A wire network of nine cells at flux 1/3 per square

· 1 2 3 · ·
4 5 6 6 6 ·
7 8 6 6 6 9

Equal digits mark the unit squares of one cell, and thin wires follow the cells' outlines. With f = 1/3 flux quanta per square, bound the lowest eigenvalue λ of (−i d/ds − a)², where a is the vector potential along a wire and junctions are Kirchhoff. In a superconductor, λ sets the Little–Parks shift of Tc.

Bounds are rounded outwards (lower ones down, upper ones up). Percentages come from the printed bounds.

From the picture's lower left corner, the junctions are at A(2, 3), B(3, 3), C(1, 2), D(2, 2), E(3, 2), F(4, 2), G(0, 1), H(1, 1), I(2, 1), J(5, 1), K(1, 0), L(2, 0), M(5, 0). A ring of length P whose flux is δ from an integer costs at least (2πδ/P)². Share out each wire's kinetic energy among rings:

cells enclosed | wires | P | flux | level | share | share×level ≥
1 | AC AD CD | 4 | 1/3 | π²/36 | 1/4 | 0.0685
3 | BE BF EF | 4 | 1/3 | π²/36 | 1/4 | 0.0685
4 | CG CH GH | 4 | 1/3 | π²/36 | 1/4 | 0.0685
7 | GH GK HK | 4 | 1/3 | π²/36 | 1/4 | 0.0685
8 | HI HK IL KL | 4 | 1/3 | π²/36 | 1/4 | 0.0685
9 | JM JM′ | 4 | 1/3 | π²/36 | 1/4 | 0.0685
1, 2 | AB AC BE CD DE | 6 | 2/3 | π²/81 | 1/4 | 0.0304
6, 8 | DE DI EF FJ HI HK JM KL LM | 12 | 7/3 | π²/324 | 1/4 | 0.0076
6, 9 | DE DI EF FJ IL JM′ LM | 12 | 7/3 | π²/324 | 1/4 | 0.0076
2, 3, 6 | AB AD BF DI FJ IL JM LM | 12 | 8/3 | π²/324 | 1/2 | 0.0152

No wire's shares may exceed 1 in all, and each wire collects share×level from every ring through it. The phase θ is for later.

wire | cells beside it | ℓ | θ = 2πf∫x dy | share used | cost per probability
AB | 2 | 1 | 0 | 3/4 | 0.0304 + 0.0152 = 0.0456
AC | 1 | 2 | −2π/3 | 1/2 | 0.0685 + 0.0304 = 0.0989
AD | 1, 2 | 1 | −4π/3 | 3/4 | 0.0685 + 0.0152 = 0.0837
BE | 2, 3 | 1 | −2π | 1/2 | 0.0685 + 0.0304 = 0.0989
BF | 3 | 2 | −8π/3 | 3/4 | 0.0685 + 0.0152 = 0.0837
CD | 1, 5 | 1 | 0 | 1/2 | 0.0685 + 0.0304 = 0.0989
CG | 4 | 2 | 0 | 1/4 | 0.0685
CH | 4, 5 | 1 | −2π/3 | 1/4 | 0.0685
DE | 2, 6 | 1 | 0 | 3/4 | 0.0304 + 0.0076 + 0.0076 = 0.0456
DI | 5, 6 | 1 | −4π/3 | 1 | 0.0076 + 0.0076 + 0.0152 = 0.0304
EF | 3, 6 | 1 | 0 | 3/4 | 0.0685 + 0.0076 + 0.0076 = 0.0837
FJ | 6 | 2 | −10π/3 | 1 | 0.0076 + 0.0076 + 0.0152 = 0.0304
GH | 4, 7 | 1 | 0 | 1/2 | 0.0685 + 0.0685 = 0.1370
GK | 7 | 2 | 0 | 1/4 | 0.0685
HI | 5, 8 | 1 | 0 | 1/2 | 0.0685 + 0.0076 = 0.0761
HK | 7, 8 | 1 | −2π/3 | 3/4 | 0.0685 + 0.0685 + 0.0076 = 0.1446
IL | 6, 8 | 1 | −4π/3 | 1 | 0.0685 + 0.0076 + 0.0152 = 0.0913
JM | 6, 9 | 1 | −10π/3 | 1 | 0.0685 + 0.0076 + 0.0152 = 0.0913
JM′ | 9 | 3 | −4π | 1/2 | 0.0685 + 0.0076 = 0.0761
KL | 8 | 1 | 0 | 1/2 | 0.0685 + 0.0076 = 0.0761
LM | 6 | 3 | 0 | 1 | 0.0076 + 0.0076 + 0.0152 = 0.0304

The cheapest wire bounds the whole, so λ ≥ 0.0304, set by DI, FJ and LM. From above, London's trial state has constant modulus. If its phase winds (0, 0, 0, 0, 1, 2, 0, 0, 0) times around the cells, its loop currents 2πj obey Kirchhoff's equations, with lengths as resistances and winding − flux as the source:

4j₁ − j₂ − j₅ = −1/3
−j₁ + 4j₂ − j₃ − j₆ = −1/3
−j₂ + 4j₃ − j₆ = −1/3
4j₄ − j₅ − j₇ = −1/3
−j₁ − j₄ + 4j₅ − j₆ − j₈ = 1 − 1/3
−j₂ − j₃ − j₅ + 10j₆ − j₈ − j₉ = 2 − 2
−j₄ + 4j₇ − j₈ = −1/3
−j₅ − j₆ − j₇ + 4j₈ = −1/3
−j₆ + 4j₉ = −1/3

Thus j ≈ (−0.1011, −0.1515, −0.1313, −0.0968, 0.0804, −0.0403, −0.1342, −0.1069, −0.0934), and Σj×(right side) ≈ 0.32533. Times 4π², over the total length 30, this gives λ ≤ 0.4282. The windings (0, 1, 0, 0, 1, 2, 0, 0, 0) give the next-lowest value, 0.4318.

Solving on each wire gives an exact count. The levels below k² number Σ⌊kℓ/π⌋ plus the negative pivots of the Hermitian matrix with diagonal Σ cot kℓ and off-diagonals −Σexp(iθ)/sin kℓ.

Here every kℓ is below π, so only the pivots count.

k | pivots, A to M | count
0.4694 | 4.68, 3.63, 4.98, 5.78, 3.95, 2.11, 3.08, 5.50, 4.25, 2.13, 3.53, 1.88, 0.00028 | 0
0.4695 | 4.67, 3.63, 4.98, 5.78, 3.95, 2.11, 3.08, 5.50, 4.25, 2.13, 3.52, 1.88, −0.0014 | 1

The count gives 0.220336 ≤ λ ≤ 0.220431. The rings reach 14% of that upper bound, and London's exceeds it by 94%.

The three methods at this and other fields:

flux f | rings' bound, best shares | λ | London's bound | windings
1/16 | 0.0251 | 0.0496 to 0.0497 | 0.0573 | (0, 0, 0, 0, 0, 1, 0, 0, 0)
1/8 | 0.0349 | 0.0666 to 0.0667 | 0.0803 | (0, 0, 0, 0, 0, 1, 0, 0, 0)
3/16 | 0.0605 | 0.121 to 0.122 | 0.212 | (0, 0, 0, 0, 0, 2, 0, 0, 0)
1/4 | 0.0752 | 0.161 to 0.162 | 0.322 | (0, 0, 0, 0, 0, 2, 0, 0, 0)
1/3 | 0.0304 | 0.220336 to 0.220431 | 0.429 | (0, 0, 0, 0, 1, 2, 0, 0, 0)
3/8 | 0.0385 | 0.253 to 0.254 | 0.459 | (0, 1, 0, 0, 1, 2, 1, 0, 0)
1/2 | 0.0685 | 0.289 to 0.290 | 0.473 | (0, 1, 0, 0, 1, 3, 1, 0, 1)